Proving the ground-state spin of an eight-site piece of the triangular lattice as a hopping varies

The sites, with one orbital each, lie on a triangular grid:

     1
       2   3   4
 5   6       7
       8

The eight nearest-neighbour bonds are 1–2–3–4, 5–6, 2–6, 3–7, 4–7 and 6–8. The Hamiltonian is H = −t Σ hᵢⱼ + U Σ nᵢ↑nᵢ↓, where hᵢⱼ = Σσ (c†ᵢσ cⱼσ + h.c.) hops along a bond. Here t = 1 and U = 6, so energies are in units of t.

Let H(λ) be this Hamiltonian with the hopping on 4–7 multiplied by λ. E(S) is the finite model's lowest energy with 10 electrons and total spin S. Which spin is lowest at each point of 1 ≤ λ ≤ 2.4?

Lower bounds are rounded down, intervals where the spin is proved are rounded inwards, and those that contain a crossing outwards. Percentages come from the printed intervals.

Values on a grid prove nothing in between, but each E is a minimum of functions linear in λ, and so is concave. It therefore lies above the chord through any two lower bounds, between their points, and below the straight line ⟨H(λ)⟩ of any one trial state, whose slope is that state's hopping energy on the scaled bonds per unit λ. The lower bounds below come from verified Cholesky factorizations (the numbers of multiplets are 1176 for S = 0 and 1512 for S = 1; 5.6 s in all), and the lines from the lowest state at each point, rounded upwards.

λ | E(0) ≥ | line above E(0) | E(1) ≥ | line above E(1) | other spins ≥
1 | 6.9762 | 7.5851 − 0.6087λ | 6.7324 | 7.2537 − 0.5211λ | 6.9348
1.5 | 6.5069 | 8.4649 − 1.3053λ | 6.4405 | 7.4039 − 0.6422λ | 6.6059
1.595 | 6.3799 | 8.5573 − 1.365λ | 6.3785 | 7.4347 − 0.6621λ | 6.5383
1.7 | 6.2335 | 8.6516 − 1.4223λ | 6.3079 | 7.4688 − 0.6828λ | 6.4618
2.4 | 5.1434 | 9.1279 − 1.6601λ | 5.4908 | 9.4866 − 1.6648λ | 5.9150

The lines above E(0) from λ = 1.7 and 2.4 meet at λ ≈ 2.00294, at a height of 5.8028. The nearest rival chord, under E(1), is at 5.9543 there and clears both ends too, so S = 0 on that whole interval. Between λ = 1.7 and 1.595, the chord under E(1) minus the line 8.6516 − 1.4223λ above E(0) goes from 0.07421 to −0.0045315, which gives S = 0 from 1.7 down to 1.602. The points were chosen one at a time, each near the middle of a long stretch that was still open. Using every interval's chords and the lines from its two ends, they decide this much:

point added | proved | share of the range left open
1 and 2.4 | S = 1 on (1, 1.3); S = 0 on (1.96, 2.4) | 47%
1.5 | S = 1 on (1, 1.57); S = 0 on (1.77, 2.4) | 14%
1.7 | S = 1 on (1, 1.591); S = 0 on (1.603, 2.4) | 0.86%
1.595 | S = 1 on (1, 1.5967); S = 0 on (1.5974, 2.4) | 0.050%

The triplet and the singlet cross somewhere in 1.5967 ≤ λ ≤ 1.5974. At λ = 1.595 their lines' slopes are −0.6621 and −1.365, so raising λ favours the singlet.